The vorticity at which a superconducting disc nucleates in a non-uniform field

The linearized Ginzburg–Landau operator H = (−i∇ − A)² − 16r² acts on the continuum disc r < 1, with ∂ψ/∂r = −½ψ at r = 1. The field is B = 8r², plus a line of 0.5 flux quanta at the centre, where ψ vanishes, so A_φ = 0.5/r + 2r³. Which angular factor e^(imφ) has the lowest level E, and what is E?

Bounds are rounded outwards (lower ones down, upper ones up). Gaps come from the printed numbers.

The enclosed flux is Φ = 0.5 + 2r⁴ quanta, and sector m has the potential (m − Φ)²/r² − 16r². Since 0.5 ≤ Φ ≤ 2.5, any m < 0 or m > 3 has a higher potential everywhere than the nearer of those two, and can't be lowest. Put x = r² and write the radial function as r^|m − 0.5| f(x). For f > 0 obeying the boundary conditions, a sector's lowest level lies within the range of Hf/f (Barta). When its numerator and denominator are expanded in x^j(1 − x)^(n − j), with n the larger degree, Hf/f is a weighted mean of the ratios of their coefficients. Numerical solutions suggest separating the sectors at −5.9.

m = 1: Hf = −4x f″ − 6f′ − (18x − 4x³)f, with f′(1) = −½f(1).
  f = 3 + 4x − 2x² − 2x³ + x⁴, f′ = 4 − 4x − 6x² + 4x³,
  Hf/f = (−24 − 14x + 12x² − 24x³ + 52x⁴ − 26x⁵ − 8x⁶ + 4x⁷)/(3 + 4x − 2x² − 2x³ + x⁴).
The ratios are −24/3 ≈ −8.00, −182/25 ≈ −7.28, −576/85 ≈ −6.78, −1014/153 ≈ −6.63, −1044/158 ≈ −6.61, −608/94 ≈ −6.47, −192/30 ≈ −6.40, −28/4 ≈ −7.00, all below −5.9.

m = 0: Hf = −4x f″ − 6f′ − (14x − 4x³)f, with f′(1) = −½f(1).
  f = 2 + x − x², f′ = 1 − 2x,
  Hf/f = (−6 − 8x − 14x² + 22x³ + 4x⁴ − 4x⁵)/(2 + x − x²).
The ratios are −6/2 ≈ −3.00, −38/11 ≈ −3.45, −106/23 ≈ −4.61, −128/23 ≈ −5.57, −56/11 ≈ −5.09, −6/2 ≈ −3.00, all above −5.9.

m = 2: Hf = −4x f″ − 10f′ − (22x − 4x³)f, with f′(1) = −f(1).
  f = 4 + x − x² − 2x³ + x⁴, f′ = 1 − 2x − 6x² + 4x³,
  Hf/f = (−10 − 60x + 86x² − 50x³ + 48x⁴ − 26x⁵ − 8x⁶ + 4x⁷)/(4 + x − x² − 2x³ + x⁴).
The ratios are −10/4 ≈ −2.50, −130/29 ≈ −4.48, −484/89 ≈ −5.44, −870/148 ≈ −5.88, −842/143 ≈ −5.89, −432/80 ≈ −5.40, −116/24 ≈ −4.83, −16/3 ≈ −5.33, all above −5.9.

m = 3: Hf = −4x f″ − 14f′ − (26x − 4x³)f, with f′(1) = −(3/2)f(1).
  f = 5 − 3x, f′ = −3,
  Hf/f = (42 − 130x + 78x² + 20x³ − 12x⁴)/(5 − 3x).
The ratios are 42/5 ≈ 8.40, 38/17 ≈ 2.24, −60/21 ≈ −2.86, −46/11 ≈ −4.18, −2/2 ≈ −1.00, all above −5.9.

So the ground state has m = 1. Polynomials fitted to flatten Hf/f about the numerical energies, checked exactly, for it and for m = 2, which lies about 1.41 higher:
degree | E ≥ | E ≤ | m = 2 level ≥ | ≤ | E's gap/splitting | seconds
3 | −7.3 | −6.1 | −5.9 | −4.7 | 0.85 | 0.01
4 | −6.766 | −6.692 | −5.40 | −5.24 | 0.052 | 0.01
6 | −6.7292 | −6.7274 | −5.3219 | −5.3185 | 0.0013 | 0.02
8 | −6.728293 | −6.728267 | −5.320271 | −5.320227 | 1.8e-5 | 0.02
11 | −6.728279655 | −6.728279623 | −5.320248931 | −5.320248914 | 2.3e-8 | 0.04

The candidate sectors' lowest levels are about −4.301 (m = 0), −6.728 (m = 1), −5.320 (m = 2) and −1.469 (m = 3).

The lowest sector as B is scaled, with the flux line fixed:
factor | m | lower | upper
0.3 | 1 | −7.1168 | −7.1167
0.55 | 1 | −7.1320 | −7.1319
0.85 | 1 | −6.9229 | −6.9228
1 | 1 | −6.7283 | −6.7282
1.1 | 1 | −6.5666 | −6.5665
So E is lower at factor 0.55 than at 0.3, although the field is stronger.